Effective mass along ∇x from the ground state's density, in a simple cubic lattice with space group Pn3̄

In the infinite continuum, H = −∇² + (∇²√ρ)/√ρ has ground state √ρ, where

ρ = 1 − 0.7 C₁ + 0.1 C₂
C₁ = cos x cos y cos z
C₂ = cos(3x + y) − cos(3x − y) + cyclic

For small k along ∇x the lowest band is φ|k|². Bound φ = m/m*, which is also a mean-field condensate's superfluid fraction at this density. “+ cyclic” adds the two images, under x → y → z → x, of all the terms before it in its sum.

Bounds are rounded outwards (lower ones down, upper ones up). Percentages come from the printed numbers.

For periodic u, the state √ρ exp(iκ(x + u)) has energy κ²J, where J = ⟨ρ|∇(x + u)|²⟩ is a mean over the cell. The best u is exact to order κ², so φ = min J. Subdividing the cell proves 0.23 ≤ ρ ≤ 1.71, so φ ≥ 0.23. By Cauchy–Schwarz, any conserved current also gives a lower bound. A uniform one gives φ ≥ 1/⟨1/ρ⟩ ≥ 0.88, and straight streamlines (Leggett) the mean of each line's harmonic mean, φ ≥ 0.90. At fixed x, ρ averages to 1, so no u(x) improves on φ ≤ 1.

Any u has a residual r = ∇·ρ∇(x + u), and correcting it would lower J by exactly ⟨r (−∇·ρ∇)⁻¹ r⟩. Replacing ρ there by its extremes puts the minimum between J − R/0.23 and J − R/1.71, where R = ⟨r (−∇²)⁻¹ r⟩. These 24 waves are needed, with −∇²f = tf:

wave | t | mean square
f₁ = sin x cos y cos z | 3 | 1/8
f₂ = cos 3x sin y | 10 | 1/4
f₃ = cos x sin 3z | 10 | 1/4
f₄ = sin 2x | 4 | 1/2
f₅ = cos y sin 2z | 5 | 1/4
f₆ = sin 2x cos 2y | 8 | 1/4
f₇ = sin 2x cos 2z | 8 | 1/4
f₈ = cos 2x sin 2y cos z | 9 | 1/8
f₉ = cos 2x cos y sin 2z | 9 | 1/8
f₁₀ = sin x sin 2y sin 2z | 9 | 1/8
f₁₁ = sin 2x cos 2y cos 2z | 12 | 1/8
f₁₂ = cos 3x cos 2y sin z | 14 | 1/8
f₁₃ = sin 2x sin y sin 3z | 14 | 1/8
f₁₄ = cos x sin 3y cos 2z | 14 | 1/8
f₁₅ = cos y sin 4z | 17 | 1/4
f₁₆ = cos 4x sin 2y cos z | 21 | 1/8
f₁₇ = cos 2x cos y sin 4z | 21 | 1/8
f₁₈ = sin x sin 4y sin 2z | 21 | 1/8
f₁₉ = sin 4x sin y sin 3z | 26 | 1/8
f₂₀ = cos 3x cos 4y sin z | 26 | 1/8
f₂₁ = cos x sin 3y cos 4z | 26 | 1/8
f₂₂ = sin 6x | 36 | 1/2
f₂₃ = sin 6x cos 2y | 40 | 1/4
f₂₄ = sin 2x cos 6z | 40 | 1/4

∇x·∇C₁ = −f₁ and ∇x·∇C₂ = −6 f₂ − 2 f₃. So u = 0 has r = 0.7 f₁ − 0.6 f₂ − 0.2 f₃ and R = 0.7²×(1/8)/3 + 0.6²×(1/4)/10 + 0.2²×(1/4)/10 ≈ 0.03042, giving 0.867 ≤ φ ≤ 0.983, which gains nothing from below. Next vary u in f₁, f₂ and f₃.

−∇·(C₁∇f₁) = (1/4) f₄ + (1/2) f₆ + (1/2) f₇ + (3/4) f₁₁
−∇·(C₂∇f₁) = (1/2) f₅ − (1/2) f₈ + (1/2) f₉ − (1/2) f₁₀ − (5/2) f₁₅ + (7/2) f₁₆ + (7/2) f₁₇ − (7/2) f₁₈
−∇·(C₁∇f₂) = 2 f₈ + (7/2) f₁₆
−∇·(C₂∇f₂) = −7 f₁₂ + 7 f₁₃ − 13 f₁₉ + 13 f₂₀ − 9 f₂₂ + 10 f₂₃
−∇·(C₁∇f₃) = (3/2) f₅ + 2 f₉ + 3 f₁₅ + (7/2) f₁₇
−∇·(C₂∇f₃) = −f₄ − 7 f₁₃ − 7 f₁₄ − 13 f₁₉ + 13 f₂₁ + 10 f₂₄

With coefficients c₁, c₂ and c₃, J = 1 − 0.175 c₁ + 0.3 c₂ + 0.1 c₃ + 0.375 c₁² + 2.5 c₂² + 2.5 c₃². Near its minimum, u = 0.23 f₁ − 0.06 f₂ − 0.02 f₃ has J ≈ 0.9695875 and
r = 0.01 f₁ + 0.03825 f₄ − 0.0325 f₅ + 0.0805 f₆ + 0.0805 f₇ − 0.0725 f₈ − 0.0395 f₉ + 0.0115 f₁₀ + 0.12075 f₁₁ − 0.042 f₁₂ + 0.028 f₁₃ − 0.014 f₁₄ + 0.0155 f₁₅ − 0.2275 f₁₆ − 0.1295 f₁₇ + 0.0805 f₁₈ − 0.104 f₁₉ + 0.078 f₂₀ + 0.026 f₂₁ − 0.054 f₂₂ + 0.06 f₂₃ + 0.02 f₂₄.
Then R ≈ 0.00152 (its largest parts being 20% from f₁₆, 13% from f₆ and 13% from f₇), so 0.9629 ≤ φ ≤ 0.9687. The best u has the symmetry of ∇x·∇ρ, and all such waves up to a cutoff give:

symmetrized waves in u | J ≤ | φ ≥ | φ ≤ | width/(1 − φ) | time
18 with t ≤ 10 | 0.9688 | 0.9649 | 0.9683 | 11% | 1 ms
41 with t ≤ 18 | 0.9686 | 0.9656 | 0.9682 | 8.1% | 2 ms
92 with t ≤ 32 | 0.96787 | 0.96734 | 0.96780 | 1.4% | 2 ms
204 with t ≤ 53 | 0.967733 | 0.967686 | 0.967727 | 0.13% | 3 ms
366 with t ≤ 78 | 0.9677216 | 0.9677127 | 0.9677204 | 0.024% | 7 ms

So 1.0333563 ≤ m*/m ≤ 1.0333646. Second order in ρ − 1 gives 1 − 0.03042, which is provably too high, by about 5.8% of 1 − φ.

Changing the modulation gives:

ρ | second order | certified φ
1 − 0.35 C₁ + 0.05 C₂ | 0.9924 | [0.9922, 0.9923]
1 + 0.1 C₂ | 0.9900 | [0.9898, 0.9899]
1 − 0.7 C₁ | 0.9796 | [0.9786, 0.9787]